Three lower bounds compared for a quadratic-plus-quartic potential in two dimensions

(a) A particle in two dimensions has H = −∇² + V with V = 2r⁴ + r²/2 (ħ²/2m = 1). E₀ is its lowest energy. Bound E₀ by a solvable potential, by a factorization and by Temple's inequality.
(b) E₀ is its lowest energy with angular momentum ℓ = 2. The rest is as in (a).

Bounds are rounded outwards (lower ones down, upper ones up), and energy variances are rounded up. Gaps, percentages and ratios of misses come from the rounded numbers as printed.

(a) The ground state has no node, so work among radial states. Here ∇²ψ = ψ″ + ψ′/r, with weight r.

The harmonic potential V₀ = 9r²/4 has levels eₙ = (3/2)(4n + 2). Since
  V − V₀ + 2/5 = 2r⁴ − 7r²/4 + 2/5 = 2(r² − 7/16)² + 11/640 ≥ 0
min–max gives E₀ ≥ 3 − 2/5 = 13/5.

For real W(r), integrating ‖ψ′ + Wψ‖² by parts gives H = A†A + U, with A = d/dr + W and U = V + div W − W², where div W = W′ + W/r (it is enough to treat ψ that vanish near r = 0). As A†A ≥ 0, E₀ ≥ inf U, and a number lies under U if the difference can be written with no negative term. With W = kr² + br + a, U = (2 − k²)r⁴ − 2bkr³ + (−2ak − b² + 1/2)r² + (3k − 2ab)r + 2b − a² + a/r, and inf U is largest near a = 0.0986, b = 1.14 and k = 0.805. For W = 4r²/5 + 23r/20 + 7/80,
  div W = 12r/5 + 23/10 + 7/(80r) and W² = 16r⁴/25 + 46r³/25 + 117r²/80 + 161r/800 + 49/6400
  U = 34r⁴/25 − 46r³/25 − 77r²/80 + 1759r/800 + 14671/6400 + 7/(80r)
  r(U − 31/10) = 34r⁵/25 − 46r⁴/25 − 77r³/80 + 1759r²/800 − 5169r/6400 + 7/80 = (r − 1)²[(r − 1/4)²(34r/25 + 4083/3200) + (1/4)(r − 51/320)² + 23/16384] + 109r⁴/3200 + 13r³/6400 ≥ 0
so E₀ ≥ 31/10 = 3.1.

Let E₁ be the next level in this sector. The harmonic potential V₀ = 4r² has levels eₙ = 2(4n + 2). Since
  V − V₀ + 49/32 = 2r⁴ − 7r²/2 + 49/32 = 2(r² − 7/8)² ≥ 0
min–max gives E₁ ≥ 12 − 49/32 = 335/32 > 10. If E₁ ≥ ρ, then (H − E₀)(H − ρ) ≥ 0, so a state of mean energy η < ρ and variance σ² gives Temple's bounds η − σ²/(ρ − η) ≤ E₀ ≤ η.

For ψ = (1 + 3r²/4)φ with φ = e^(−3r²/2), (H − 3)ψ = (3r⁶/2 − 35r⁴/8 + 11r²/4)φ. Averaging over the normalized φ², ⟨rⁿ⁺²⟩/⟨rⁿ⟩ = (n + 2)/6, so ⟨r²⟩ = 1/3, ⟨r⁴⟩ = 2/9, ⟨r⁶⟩ = 2/9, ⟨r⁸⟩ = 8/27, ⟨r¹⁰⟩ = 40/81 and ⟨r¹²⟩ = 80/81. Then
  ‖ψ‖² = ⟨9r⁴/16 + 3r²/2 + 1⟩ = 1/8 + 1/2 + 1 = 13/8
  (ψ, (H − 3)ψ) = ⟨9r⁸/8 − 57r⁶/32 − 37r⁴/16 + 11r²/4⟩ = 1/3 − 19/48 − 37/72 + 11/12 = 49/144
  ‖(H − 3)ψ‖² = ⟨9r¹²/4 − 105r¹⁰/8 + 1753r⁸/64 − 385r⁶/16 + 121r⁴/16⟩ = 20/9 − 175/27 + 1753/216 − 385/72 + 121/72 = 41/216
so η = 3 + (49/144)/(13/8) = 751/234 and σ² = (41/216)/(13/8) − (49/234)² < 0.073. Thus E₀ ≥ 751/234 − 0.073/(10 − 751/234) > 3.1986.

So 3.1986 ≤ E₀ ≤ 3.2095, a gap of 0.34% of the zero-point energy. Numerically (uncertified) E₀ ≈ 3.20688. On the same scale the lower bounds 2.6000, 3.1000 and 3.1986 miss it by 19%, 3.3% and 0.26%, and the upper by 0.082%. Here Temple's inequality comes 0.10688/0.00828 ≈ 13 times closer than the factorization.

(b) Writing ψ = r²e^(2iθ)f(r) makes f a radial function in 6 dimensions, with ∇²f = f″ + 5f′/r and weight r⁵.

The harmonic potential V₀ = 25r²/4 has levels eₙ = (5/2)(4n + 6). Since
  V − V₀ + 25/6 = 2r⁴ − 23r²/4 + 25/6 = 2(r² − 23/16)² + 13/384 ≥ 0
min–max gives E₀ ≥ 15 − 25/6 = 65/6.

For real W(r), integrating ‖f′ + Wf‖² by parts gives H = A†A + U, with A = d/dr + W and U = V + div W − W², where div W = W′ + 5W/r (it is enough to treat f that vanish near r = 0). With W = br² + a, U = (2 − b²)r⁴ + (1/2 − 2ab)r² + 7br − a² + 5a/r, and inf U is largest near a = 1.03 and b = 1.40. For W = 11r²/8 + 17/16,
  div W = 77r/8 + 85/(16r) and W² = 121r⁴/64 + 187r²/64 + 289/256
  U = 7r⁴/64 − 155r²/64 + 77r/8 − 289/256 + 85/(16r)
  r(U − 459/40) = 7r⁵/64 − 155r³/64 + 77r²/8 − 16133r/1280 + 85/16 = (r − 1)²[(r − 3)²(7r/64 + 163/288) + 89r²/288 + 61r/192] + (1/8)(r − 413/320)² + 8631/819200 ≥ 0
so E₀ ≥ 459/40 = 11.475.

The harmonic potential V₀ = 9r² has levels eₙ = 3(4n + 6). Since
  V − V₀ + 73/8 = 2r⁴ − 17r²/2 + 73/8 = 2(r² − 17/8)² + 3/32 ≥ 0
min–max gives E₁ ≥ 30 − 73/8 = 167/8.

For f = (1 + 2r²/3)φ with φ = e^(−5r²/3), (H − 12)f = (4r⁶/3 − 137r⁴/27 + 65r²/18)φ. Averaging over the normalized φ², ⟨rⁿ⁺²⟩/⟨rⁿ⟩ = 3(n + 6)/20, so ⟨r²⟩ = 9/10, ⟨r⁴⟩ = 27/25, ⟨r⁶⟩ = 81/50, ⟨r⁸⟩ = 729/250, ⟨r¹⁰⟩ = 15309/2500 and ⟨r¹²⟩ = 45927/3125. Then
  ‖f‖² = ⟨4r⁴/9 + 4r²/3 + 1⟩ = 12/25 + 6/5 + 1 = 67/25
  (f, (H − 12)f) = ⟨8r⁸/9 − 166r⁶/81 − 8r⁴/3 + 65r²/18⟩ = 324/125 − 83/25 − 72/25 + 13/4 = −179/500
  ‖(H − 12)f‖² = ⟨16r¹²/9 − 1096r¹⁰/81 + 25789r⁸/729 − 8905r⁶/243 + 4225r⁴/324⟩ = 81648/3125 − 51786/625 + 25789/250 − 1781/30 + 169/12 = 42841/37500
so η = 12 + (−179/500)/(67/25) = 15901/1340 and σ² = (42841/37500)/(67/25) − (179/1340)² < 0.409. Thus E₀ ≥ 15901/1340 − 0.409/(167/8 − 15901/1340) > 11.821.

So 11.821 ≤ E₀ ≤ 11.867, a gap of 0.39% of the height above the bottom of the well. Numerically (uncertified) E₀ ≈ 11.8462. On the same scale the lower bounds 10.833, 11.475 and 11.821 miss it by 8.6%, 3.1% and 0.21%, and the upper by 0.18%. Here Temple's inequality comes 0.3712/0.0252 ≈ 15 times closer than the factorization.